Critical couplings of the finite-range well (1 − r)²/r in four dimensions, from Birman–Schwinger traces

In the continuum in four dimensions, H = −∇² − g v(r) (ħ = 1, mass ½), with v(r) = (1 − r)²/r for r < 1 and v = 0 beyond. Bound states with ℓ = 0 appear at couplings g₁ < g₂ < …. Bound the first two from the sums Tₙ = Σⱼ gⱼ⁻ⁿ, then repeat for ℓ = 1 and for ℓ = 2.

Bounds are rounded outwards (lower ones down, upper ones up). Percentages come from the printed numbers.

At zero energy the radial function is f, with f″ + 3f′/r = −g v f and f(0) = 1. It joins 1/r² at r = 1 when the Jost function D(g) = f(1) + f′(1)/2 vanishes. In f = Σ(−g)ⁿfₙ, with f₀ = 1, the step from v fₙ to fₙ₊₁ turns r^p into r^(p+2)/((p + 2)(p + 4)). With D = Σ(−g)ⁿdₙ, so that dₙ₊₁ = ∫₀¹ r v fₙ dr/2:

v f₀ = 1/r − 2 + r
f₁ = r/3 − r²/4 + r³/15
d₁ = 1/2 − 1/2 + 1/6 = 1/6 ≈ 0.1666667
v f₁ = 1/3 − 11r/12 + 9r²/10 − 23r³/60 + r⁴/15
f₂ = r²/24 − 11r³/180 + 3r⁴/80 − 23r⁵/2100 + r⁶/720
d₂ = 1/12 − 11/72 + 9/80 − 23/600 + 1/180 = 37/3600 ≈ 0.01027778
v f₂ = r/24 − 13r²/90 + 29r³/144 − 1853r⁴/12600 + 383r⁵/6300 − 173r⁶/12600 + r⁷/720
f₃ = r³/360 − 13r⁴/2160 + 29r⁵/5040 − 1853r⁶/604800 + 383r⁷/396900 − 173r⁸/1008000 + r⁹/71280
d₃ = 4241/12700800 ≈ 0.0003339160
d₄ ≈ 6.711944×10⁻⁶, d₅ ≈ 9.174667×10⁻⁸, d₆ ≈ 9.081929×10⁻¹⁰

Decimals are shown rounded, and later steps use unrounded values. D is the determinant Π(1 − g/gⱼ) of a positive kernel, so T₁ = d₁, T₂ = d₁T₁ − 2d₂, and so on by Newton's identities:

T₂ = 1/36 − 37/1800 = 13/1800 ≈ 0.007222222
T₃ = 13/10800 − 37/21600 + 4241/4233600 = 139/282240 ≈ 0.0004924887
T₄ = 139/1693440 − 481/6480000 + 4241/76204800 − 18566809/691558560000 ≈ 0.00003665794
T₅ ≈ 2.799658×10⁻⁶, T₆ ≈ 2.156642×10⁻⁷

Positivity means Tₙ^(−1/n) < g₁ < Tₙ₋₁/Tₙ. By Bonferroni's inequalities, the first zero of D cut off at order n is a lower bound for odd n and an upper one for even n. A validated node count gives 12.91931 < g₁ < 12.91932, and brackets give each printed bound's relative error, from the middle of that interval.

n | Tₙ^(−1/n) | Tₙ₋₁/Tₙ | zero at order n
1 | 6.0 (54%) | none | 6.0 (54%)
2 | 11.7 (9.4%) | 23.1 (79%) | none
3 | 12.66 (2.0%) | 14.7 (14%) | 10.4 (20%)
4 | 12.851 (0.53%) | 13.44 (4.0%) | none
5 | 12.899 (0.16%) | 13.10 (1.4%) | 12.75 (1.3%)
6 | 12.9132 (0.047%) | 12.982 (0.49%) | 12.938 (0.14%)

Four traces also define a 2×2 Ritz problem, (T₁ − gT₂)(T₃ − gT₄) = (T₂ − gT₃)², or g² − 114.9561g + 1347.386 = 0. Its roots G₁ ≈ 13.2475 and G₂ ≈ 101.71 give g₁ ≤ 13.25, 1.6 times closer than T₃/T₄, and g₂ ≤ 101.8. Taking G₂⁻⁴ ≈ 9.34×10⁻⁹ out of T₄ raises that trace's bound from 12.85162 to g₁ ≥ 12.85244, which removes 1.2% of its error. Taking G₁⁻² ≈ 0.0056981 out of T₂ gives g₂ ≥ 25.6, which is 26% below the node count's g₂ ≈ 34.520.

For ℓ = 1, the divisor is (p + 2)(p + 6) and D = f(1) + f′(1)/4:
v f₀ = 1/r − 2 + r
f₁ = r/5 − r²/6 + r³/21
d₁ = 1/4 − 1/4 + 1/12 = 1/12 ≈ 0.08333333
v f₁ = 1/5 − 17r/30 + 61r²/105 − 11r³/42 + r⁴/21
f₂ = r²/60 − 17r³/630 + 61r⁴/3360 − 11r⁵/1890 + r⁶/1260
d₂ = 1/40 − 17/360 + 61/1680 − 11/840 + 1/504 = 1/336 ≈ 0.002976190
v f₂ = r/60 − 19r²/315 + 179r³/2016 − 209r⁴/3024 + 185r⁵/6048 − r⁶/135 + r⁷/1260
f₃ = r³/1260 − 19r⁴/10080 + 179r⁵/90720 − 209r⁶/181440 + 185r⁷/465696 − r⁸/12960 + r⁹/147420
d₃ = 157/2540160 ≈ 0.00006180713
d₄ = 22279/26153487360
T₂ = 1/144 − 1/168 = 1/1008 ≈ 0.0009920635
T₃ = 1/12096 − 1/4032 + 157/846720 = 17/846720 ≈ 0.00002007748
T₄ = 17/10160640 − 1/338688 + 157/30481920 − 22279/6538371840 = 379/817296480 ≈ 4.637240×10⁻⁷
Then g² − (17277960/52537)g + 12099.57 = 0, so 38.32 ≤ g₁ ≤ 42.3 and, from T₃, 52.8 ≤ g₂ ≤ 287.

For ℓ = 2, the divisor is (p + 2)(p + 8) and D = f(1) + f′(1)/6:
v f₀ = 1/r − 2 + r
f₁ = r/7 − r²/8 + r³/27
d₁ = 1/6 − 1/6 + 1/18 = 1/18 ≈ 0.05555556
v f₁ = 1/7 − 23r/56 + 325r²/756 − 43r³/216 + r⁴/27
f₂ = r²/112 − 23r³/1512 + 65r⁴/6048 − 43r⁵/11880 + r⁶/1944
d₂ = 1/84 − 23/1008 + 325/18144 − 43/6480 + 1/972 = 379/272160 ≈ 0.001392563
d₃ = 9577/452656512, d₄ ≈ 2.206761×10⁻⁷
T₂ = 1/324 − 379/136080 = 41/136080 ≈ 0.0003012934
T₃ = 41/2449440 − 379/4898880 + 9577/150885504 = 2147/754427520 ≈ 2.845866×10⁻⁶
T₄ ≈ 1.58103694×10⁻⁷ − 4.19570041×10⁻⁷ + 1.175406829×10⁻⁶ − 8.82704505×10⁻⁷ ≈ 3.123598×10⁻⁸
Then g² − 669.0040g + 51306.31 = 0, so 75.2 ≤ g₁ ≤ 88.4 and, from T₄, 90 ≤ g₂ ≤ 581.

In these two cases node counts give g₁ ≈ 39.250 and 78.971, and g₂ ≈ 72.849 and 124.43, so g₂/g₁ goes from 2.67 to 1.86 and 1.58. Bargmann's 1/T₁ now falls short of g₁ by 69% and 77%, and T₂^(−1/2) by 19% and 27%. These intervals don't order the second ℓ = 0 level and the first ℓ = 2 level, which the node count puts at g ≈ 34.520 and 78.971.